Rydberg blockade on an 18-site patch of the Lieb lattice, at detuning Δ = 6

18 atoms sit on a square grid of spacing 1 (dots are empty):
  .  .  .  .  .  1  .
  .  2  3  4  5  6  7
  .  8  .  9  . 10  .
 11 12 13 14 15 16  .
  . 17  . 18  .  .  .
A radius of 1.6 blockades 35 pairs. No such pair may be doubly excited. In units of half the Rabi frequency, H = −Σ σˣᵢ − Δk on the allowed configurations, where k counts excited atoms and Δ = 6. Bound the lowest energy E₀.

Bounds, including those on Hψ/ψ, ⟨k⟩ and the cliques' levels, are rounded outwards (lower ones down, upper ones up) unless marked ≈. Widths come from the printed bounds.

Keeping the blockade only inside the cliques {1,6,7}, {2,3,8}, {4,5,9}, {10,15,16}, {11,12,17}, {13,14,18} enlarges the space, which can only lower the energy. Each clique is then a superatom whose drive grows as √size, with lowest level −(6 + √(36 + 4×3))/2 > −6.465, so E₀ ≥ −6×6.465 = −38.79.

Off-diagonal elements are ≤ 0, so E₀ ≥ min Hψ/ψ for any ψ > 0 (Barta). The N(k) configurations with k excitations leave at most F(k) atoms free to be excited. Take ψ = 2.1ᵏ. Then Hψ/ψ (last column) is lowest for an excited set that leaves the most free:
k | N | such a set | its free atoms | F | −k/2.1 − 6k − 2.1F ≥
0 | 1 | {} | {1…18} | 18 | −37.8
1 | 18 | {2} | {1,4,5,6,7,9…18} | 15 | −37.98
2 | 118 | {2,4} | {1,6,7,10…18} | 12 | −38.16
3 | 354 | {1,2,4} | {10…18} | 9 | −38.33
4 | 504 | {1,2,4,10} | {11,12,13,14,17,18} | 6 | −38.51
5 | 320 | {1,2,4,10,11} | {13,14,18} | 3 | −38.69
6 | 73 | {1,2,4,10,11,13} | {} | 0 | −38.86
So this ψ gives E₀ ≥ −38.86. From above, ψ = 4.3ᵏ weights the rows by N×18.49ᵏ, mostly k = 4 (1.6%), k = 5 (18.8%) and k = 6 (79.5%). The unrounded weights give ⟨k⟩ ≥ 5.7775, so E₀ ≤ −(6 + 2/4.3)⟨k⟩ ≤ −37.35.

Now let ψ be any function of k. Barta gives E₀ ≥ −38.79 if every ratio r(k) = ψ(k+1)/ψ(k) has F(k)r(k) ≤ 38.79 − 6k − k/r(k−1). Rounding each down:
  r(0) = 38.79/18 → 2.155
  r(1) = (38.79 − 6 − 1/2.155)/15 → 2.155
  r(2) = (38.79 − 12 − 2/2.155)/12 → 2.155
  r(3) = (38.79 − 18 − 3/2.155)/9 → 2.155
  r(4) = (38.79 − 24 − 4/2.155)/6 → 2.155
  r(5) = (38.79 − 30 − 5/2.155)/3 → 2.156
and finally 38.79 − 36 − 6/2.156 ≈ 0.0071 ≥ 0. This is a tridiagonal eigenproblem with squared off-diagonals (k+1)F(k) = 18, 30, 36, 36, 30, 18. Rayleigh's upper bound replaces F(k) by its mean (k+1)N(k+1)/N(k), giving 18, 2²×118/18 ≈ 26.2, 3²×354/118 ≈ 27.0, 4²×504/354 ≈ 22.8, 5²×320/504 ≈ 15.9, 6²×73/320 ≈ 8.21.

Barta's and Rayleigh's bounds, each optimized separately, with parameters counted after symmetry and widths relative to the 1.9126 that driving provably gains below −36:
  ψ(k), from the two tridiagonal eigenvalues (6 parameters): [−38.7847, −37.3580], 75%
  a factor per excited atom (18 parameters): [−38.7847, −37.8334], 50%
  × a function of k (23 parameters, 0.1 s): [−38.7673, −37.8336], 49%
  × a factor per free atom (37 parameters, 0.8 s): [−38.0217, −37.9077], 6.0%
  × pair factors at distance 2 in the blockade graph (78 parameters, 1 s): [−37.9925, −37.9082], 4.4%
  eigenvector (all 1388 configurations): [−37.9127, −37.9126]

With 78 parameters, the ψ found by minimizing ⟨H⟩ has min Hψ/ψ ≈ −44.55, while Barta's best ψ has ⟨H⟩ ≈ −37.8895.

Eigenvectors also give E₀ ≥ −36.4873 at Δ = 5.75 and −39.3432 at 6.25. By concavity in Δ, the ground state's ⟨k⟩ lies between 4(37.9126 − 36.4873) = 5.7012 and 4(39.3432 − 37.9126) = 5.7224. So a measurement finds one of the 73 maximum independent sets with probability ≥ ⟨k⟩ − 5 ≥ 0.7012 (numerically 0.74).